Temple and Schur bounds for Fe₄ as a square with coupled diagonals

All 4 sites are Fe³⁺ (s = 5/2). H = Σ J Sᵢ·Sⱼ over 6 bonds (model values, cm⁻¹):
J = 30 on 2–4
J = 20 on 1–3
J = 11 on 1–2
J = 10 on 1–4, 2–3, 3–4
Bound E(S), the lowest energy of total spin S, and find the ground state's spin.

Bounds are rounded outwards (lower ones down, upper ones up), and the squared elements w and the terms of Schur's sum are rounded up. Errors and differences come from the printed numbers.

With S(…) summing spins, H is H₀ = 20 S₁·S₃ + 30 S₂·S₄ + 10 S(1,3)·S(2,4) plus V = S₁·S₂. If S(1,3) and S(2,4) have spins a and b, H₀ has Kambe's levels ε = 5 a(a+1) + 10 b(b+1) + 5 S(S+1) − 437.5. Also S₁·S₂ ≥ −(5/2)×(5/2 + 1) = −8.75.

By Weyl, a sector's nth level is at least its nth ε − 8.75; ρ is this bound for n = 2. Its first Kambe state has ⟨H⟩ = η ≥ E, where each bond of V adds J × projection factors × the dot product of the groups it joins. V's squared elements w to other states follow from 6j symbols, and only nonzero ones are listed. Temple gives E ≥ η − Σw/(ρ − η) if η < ρ. The Schur complement gives E ≥ L if L < ρ and Σ w/(ε − 8.75 − L) ≤ η − L.

S = 0, 6 multiplets: (a, b) = (0, 0) at ε = −437.5, (1, 1) at −407.5, (2, 2) at −347.5, (3, 3) at −257.5, …
  η = −437.5 + 0 = −437.5, and ρ = −416.25.
  To (1, 1) at −407.5: w < 25.521
  Temple: E ≥ −437.5 − 25.521/21.25 ≥ −438.701.
  Schur: L = −438.64 works, as 25.521/22.39 ≤ 1.13984 ≤ 1.14.

S = 1, 15 multiplets: (a, b) = (1, 0) at ε = −417.5, (0, 1) at −407.5, (1, 1) at −397.5, (2, 1) at −377.5, …
  η = −417.5 + 0 = −417.5, and ρ = −416.25.
  To (0, 1) at −407.5: w < 8.507
  To (1, 1) at −397.5: w < 1.459
  To (2, 1) at −377.5: w < 15.56
  Temple: E ≥ −417.5 − 25.526/1.25 ≥ −437.921, worse than Weyl's −426.25.
  Schur: L = −420.211 works, as 8.507/3.961 + 1.459/13.961 + 15.56/33.961 ≤ 2.1477 + 0.1046 + 0.4582 = 2.7105 ≤ 2.711.

Diagonalization certifies −438.34632 ≤ E(0) ≤ −438.34631. Errors from that upper end, relative to η − E ≈ −437.5 + 438.34631 = 0.84631, with Schur and Ritz keeping the lowest Kambe states exactly:
  Weyl: ≥ −446.25 (934%)
  Temple: ≥ −438.701 (42%)
  1 state: ≥ −438.64 (35%), ≤ −437.5 (100%)
  2 states: ≥ −438.34678 (0.056%), ≤ −438.3411 (0.62%)
  3 states: ≥ −438.34632 (<0.01%), ≤ −438.34631 (<0.01%)
Second-order perturbation theory, −437.5 − 25.521/30 ≈ −438.3507, is too low by 0.52% of η − E.

For other spins Weyl gives E(2) ≥ −386.25 from (1, 1), E(3) ≥ −336.25 from (2, 1), E(4) ≥ −266.25 from (3, 1), and no less for the rest. So S = 0 is lowest, by between −420.211 + 438.34631 = 18.13531 and −417.5 + 438.34632 = 20.84632 cm⁻¹.